He₂³⁺ along a magnetic field of 2.4e10 T

Nuclei of charges 2 and 2 are fixed on the z axis at −0.02 and 0.02, at distances r₁ and r₂ from the electron. In atomic units the nonrelativistic electron has H = ½(p + A)² − 50000 − 2/r₁ − 2/r₂, with A = 50000(−y, x, 0), so B = 100000, and the lowest Landau level is at 0. In the 3D continuum, enclose E, the second level with L_z = −2.

Bounds, including those on constants and percentages, are rounded outwards (lower ones down, upper ones up), as are the least and greatest depths. Gaps and percentages come from the printed numbers.

The Landau level n costs 100000n. Let Vₙ(z) be the attraction's element between levels 0 and n. A unit charge at the origin has V₀ = √50000·[(3 − 4ζ² + 4ζ⁴)g + 6ζ − 4ζ³]/8, with ζ = √50000·|z| and g = √π exp(ζ²) erfc ζ. That peaks at (3/8)√(50000π) ≤ 148.7, where (Vₙ/V₀)² = 1/12, 3/128 and 5/512 for n = 1, 2, 3, and falls as 1/|z| − 0.00003/|z|³. On n ≥ 1, a computed matrix norm gives 1/r ≤ 0.53n√B, so the attraction uses at most 4·0.53/√100000 ≤ 0.0068 of those levels' cost. Completing the square on them puts E between the second levels of the 1D wells V₀ (of all the nuclei) and
  W = V₀ + Y/0.9932,  Y = Σ Vₙχₙ over all n ≥ 1.
Freezing z gives χₙ = Vₙ/(100000n), and Schur's test allows the smoothed χₙ = (100000n + ½p_z²)⁻¹Vₙ. The table's Y is summed from unrounded Vₙ.
z | axial attraction | V₀ | V₁ | V₂ | frozen Y | smoothed Y
0 | 200 | 187 | 6.67 | 0.54 | 4.5e-4 | 5.1e-4
0.02 | ∞ | 346 | 86.3 | 46 | 0.090 | 0.073
0.022 | 1050 | 327 | 73.0 | 35 | 0.062 | 0.055
0.024 | 545 | 292 | 51.5 | 20 | 0.029 | 0.029
0.028 | 292 | 226 | 23.1 | 5.8 | 0.0055 | 0.0065
0.036 | 161 | 148 | 5.95 | 0.66 | 3.6e-4 | 4.2e-4
0.06 | 75.0 | 74.0 | 0.570 | 0.013 | 3.2e-6 | 3.4e-6
0.18 | 22.5 | 22.5 | 0.0127 | 1.8e-5 | 1.6e-9 | 1.6e-9

The nodes of u″ = −q²u, q² = 2(depth + ε), count the levels below ε. Take ε = −13.33 with the frozen W's greatest depth in each step, and ε = −5.31 with V₀'s least. Start from u(0) = 0, by symmetry, and carry q and u′/u unrounded.
z | greatest | q | final u′/u | least | q | final u′/u
0 to 0.03 | 347 | 25.8 | 26.4 | 186 | 19.0 | 29.6
0.03 to 0.05 | 201 | 19.4 | 11.9 | 92.9 | 13.2 | 16.2
0.05 to 0.07 | 93.2 | 12.6 | 6.93 | 61.5 | 10.6 | 10.5
0.07 to 0.1 | 61.7 | 9.84 | 3.24 | 41.4 | 8.50 | 6.26
0.1 to 0.13 | 41.7 | 7.53 | 1.38 | 31.4 | 7.22 | 3.92
0.13 to 0.17 | 31.6 | 6.04 | −0.109 | 23.7 | 6.06 | 2.08
0.17 to 0.22 | 23.9 | 4.60 | −1.19 | 18.2 | 5.08 | 0.693
0.22 to 0.29 | 18.4 | 3.18 | −2.09 | 13.8 | 4.12 | −0.505
0.29 to 0.38 | 13.9 | 1.07 | −2.70 | 10.5 | 3.22 | −1.54
0.38 to 0.6 | 10.6 | 2.34i | −3.53 | 6.65 | 1.64 | −3.33
Beyond 0.6 the depths 6.68 and 0 add a node if u′/u < −3.65 and −3.26. With 0 and 1 nodes in z > 0, −13.33 ≤ E ≤ −5.31.

With fine steps, and χ₁ to χ_N smoothed and used in the trial f(z)(|0⟩ + Σχₙ|n⟩):
N | lower | upper | gap/binding | seconds
0 | −8.6637 | −8.6622 | 0.017% | 0.6
1 | −8.6637 | −8.6623 | 0.016% | 0.6
3 | −8.6637 | −8.6623 | 0.016% | 0.6
Relative gaps use the electron's binding energy at the best upper bound, 8.6623, or about 236 eV. The adiabatic approximation, which keeps V₀ alone, has its level between −8.6637 and −8.6622. So the fine steps account for a gap of at most 0.018%, and that approximation misses at most 0.018% of the binding.

The adiabatic state has ⟨V₀⟩ ≈ 18.4 and √⟨z²⟩ ≈ 0.404 (uncertified), and rms distance from the axis √(6/100000) ≈ 0.00775.

At spacing R the nuclei repel with 4/R:
R | E from | to | total from | to
0.01 | −7.970 | −7.968 | 392.030 | 392.032
0.02 | −8.096 | −8.094 | 191.904 | 191.906
0.03 | −8.320 | −8.318 | 125.013 | 125.016
0.04 | −8.664 | −8.662 | 91.336 | 91.338
0.06 | −9.849 | −9.846 | 56.817 | 56.821
0.08 | −11.989 | −11.986 | 38.011 | 38.014
0.16 | −29.207 | −29.202 | −4.207 | −4.202
These points don't bracket a minimum. A lone He⁺ with L_z = −2 has its lowest level between −48.646 and −48.641, below every total here.